Moment hierarchy for the spin-1/2 Heisenberg model on the bilayer kagome lattice, J = (1, 0.4)

Spins 1/2 sit on the infinite bilayer kagome lattice. Its 2D cell has six sites (A1 to A6), and A2(0,1) is A2 shifted by (0,1) cells. Each cell's 15 bonds form two symmetry classes:
class 1, J₁ = 1: A1–A2, A1–A2(0,1), A1–A3, A1–A3(−1,1), A2–A3, A2–A3(−1,0), A4–A5, A4–A5(−1,1), A4–A6, A4–A6(0,1), A5–A6, A5–A6(1,0) (in a layer, making separate nets)
class 2, J₂ = 0.4: A1–A4, A2–A6, A3–A5 (rungs, making dimers)
H = Σ J Sᵢ·Sⱼ counts each bond once, with ħ = 1. Bound the ground-state energy per site, e.

Bounds and proved ranges are rounded outwards (lower ends down, upper ends up), and a tiny safety margin can shift even round values. Gaps and percentages come from the printed numbers.

Let c₁, c₂ be the means of ⟨S·S⟩ over each class. Then e = 2c₁ + 0.2 c₂. Adding angular momenta shows 4c₁ + c₂ ≥ −7/4 on a five-arm star (A1, A2, A3, A4, A2(0,1), A3(−1,1)) and 3c₁ ≥ −3/4 on a triangle (A1, A2, A3). Multiplying by 0.2 and 0.4 and summing gives e ≥ −0.6500.

Any state bounds e from above. These repeat a unit along the given cell vectors, perhaps with commuting or disjoint gates on top, so that interval arithmetic can evaluate them on the infinite lattice.
optimized unit | repeated by | e ≤
six unentangled spins | (1,0) (0,1) | −0.3 + 10⁻⁶
six spins with 15 commuting gates exp(−iθSᶻSᶻ), one a bond, in local axes | (1,0) (0,1) | −0.4171
two 12-site clusters | (2,−2) (1,1) | −0.4031
two 12-site clusters joined by three 4-site and four 3-site gates | (2,0) (0,2) | −0.4327

The matrix ⟨P†Q⟩ over any list of operators is positive semidefinite in every state. A ground state averaged over symmetries keeps its energy, so entries can be equated under translations and 24 point operations, and many vanish or coincide by spin symmetries and time reversal. Optimizing over the remaining entries, or moments, is a semidefinite program, whose dual certificate is verified in interval arithmetic. The list is centred on A1, with 1 included, and reach is the sum of an operator's sites' distances from the centre, in bonds. For example, with A1, A2, A4 as sites 0 to 2, the matrix's real part, summed over components, includes
P \ Q | S₀ | S₁ | S₂ | iS₀×S₁ | iS₀×S₂
S₀ | 3/4 | c₁ | c₂ | −c₁ | −c₂
S₁ | c₁ | 3/4 | ⟨S₁·S₂⟩ | c₁ | 0
S₂ | c₂ | ⟨S₁·S₂⟩ | 3/4 | 0 | c₂
iS₀×S₁ | −c₁ | c₁ | 0 | 3/8 − (1/2)c₁ | (1/2)⟨S₁·S₂⟩
iS₀×S₂ | −c₂ | 0 | c₂ | (1/2)⟨S₁·S₂⟩ | 3/8 − (1/2)c₂

rung | operators added (how many) | moments | e ≥ | relative gap to −0.4327 | uncertified c₁, c₂ | seconds
1 | Sᵢ to reach 1 (6) | 5 | −0.9001 | 108% | −0.38, −0.75 | <0.1
2 | Sᵢ to reach 4 (72) | 59 | −0.9001 | 108% | −0.38, −0.75 | <0.1
3 | Sᵢ·Sⱼ on bonds to reach 4 (29) | 102 | −0.6239 | 44% | −0.25, −0.62 | <0.1
4 | Sᵢ×Sⱼ on bonds to reach 6 (75) | 346 | −0.5557 | 28% | −0.25, −0.28 | 0.3
5 | rank-2 SᵢSⱼ on bonds to reach 4 (29) | 346 | −0.5557 | 28% | −0.25, −0.28 | 0.3
6 | products of spins two steps apart to reach 3 (96) | 922 | −0.5353 | 24% | −0.24, −0.31 | 1
7 | three-spin products to reach 3 (104) | 1356 | −0.5035 | 16% | −0.22, −0.30 | 3
8 | Sᵢ to reach 5 (112); Sᵢ·Sⱼ on bonds to reach 12 (355); Sᵢ×Sⱼ on bonds to reach 8 (147); rank-2 SᵢSⱼ on bonds to reach 10 (239); products of spins two steps apart to reach 5 (354); three-spin products to reach 4 (168) | 6548 | −0.4996 | 15% | −0.22, −0.30 | 180
Rank 2 is the symmetric traceless part of the tensor product, and pairs two steps apart get all three products. Three-spin products live on connected triples, as Sᵢ(Sⱼ·Sₖ) and Sᵢ·(Sⱼ×Sₖ). The levels of a two-arm star require c₁ + c₂ ≥ −1, but rungs 1 and 2 have −1.13 and −1.13. Rung 3 has −0.87.

Starting from rung 7's −0.5035, each group of operators is either dropped or extended by one shell, and the extensions' gains were used to choose rung 8:
operators | e ≥ if dropped | next reach (how many) | moments | e ≥ if extended
Sᵢ | −0.5071 | 5 (112) | 1683 | −0.5035
Sᵢ·Sⱼ on bonds | −0.5046 | 5 (61) | 1494 | −0.5032
Sᵢ×Sⱼ on bonds | −0.5094 | 7 (125) | 1712 | −0.5028
rank-2 SᵢSⱼ on bonds | −0.5035 | 5 (61) | 1494 | −0.5035
products of spins two steps apart | −0.5076 | 4 (234) | 2074 | −0.5025
three-spin products | −0.5353 | 4 (168) | 2294 | −0.5026
Dropping three-spin products costs most, 0.0318 or 45% of that rung's gap. Adding Sᵢ·Sⱼ on bonds gained 0.2762 at first, but only 0.0011 of that is lost by dropping them now.

Rung 8 raises the −0.6500 worked out above to −0.4996, with a separate certificate that isn't printed. So −0.4996 ≤ e ≤ −0.4327, which is 0.1327 to 0.1996 below the unentangled state's −0.3. Diagonalizing 18 sites with periods (1,1) (1,−2) gives an uncertified −0.4906. Minimizing and maximizing a mean under rung 7 and e ≤ −0.4327 bounds it too.
symmetry-averaged mean | rung 8, uncertified | best trial state | proved range
c₁ | −0.219 | −0.199 | −0.235 to −0.156
c₂ | −0.304 | −0.175 | −0.597 to 0.147
S·S on A1–A5 (2 steps) | 0.098 | not run | −0.102 to 0.141
S·S on A1–A2(1,0) (2 steps) | 0.047 | not run | −0.172 to 0.243
S·S on A1–A1(1,0) (3 steps) | −0.040 | not run | ≥ −0.444
S·S on A1–A5(−1,0) (3 steps) | −0.039 | not run | ≥ −0.345
S·S on A1–A4(1,0) (4 steps) | 0.035 | not run | not run

At other values of J₂, rung 7 and a state with commuting gates, its repeating unit and angles chosen afresh for each row, give these bounds, beside the rung's uncertified means:
J₂ | e ≥ | e ≤ | relative gap | c₁ | c₂ | S·S on A1–A5
−0.2 | −0.4772 | −0.3935 | 21% | −0.23 | 0.12 | −0.08
0 | −0.4692 | −0.3769 | 24% | −0.23 | 0.00 | 0.00
0.2 | −0.4794 | −0.3935 | 22% | −0.23 | −0.18 | 0.07
0.6 | −0.5377 | −0.4435 | 21% | −0.21 | −0.38 | 0.11
0.8 | −0.5794 | −0.4745 | 22% | −0.20 | −0.45 | 0.12
1.2 | −0.6781 | −0.5509 | 23% | −0.18 | −0.53 | 0.13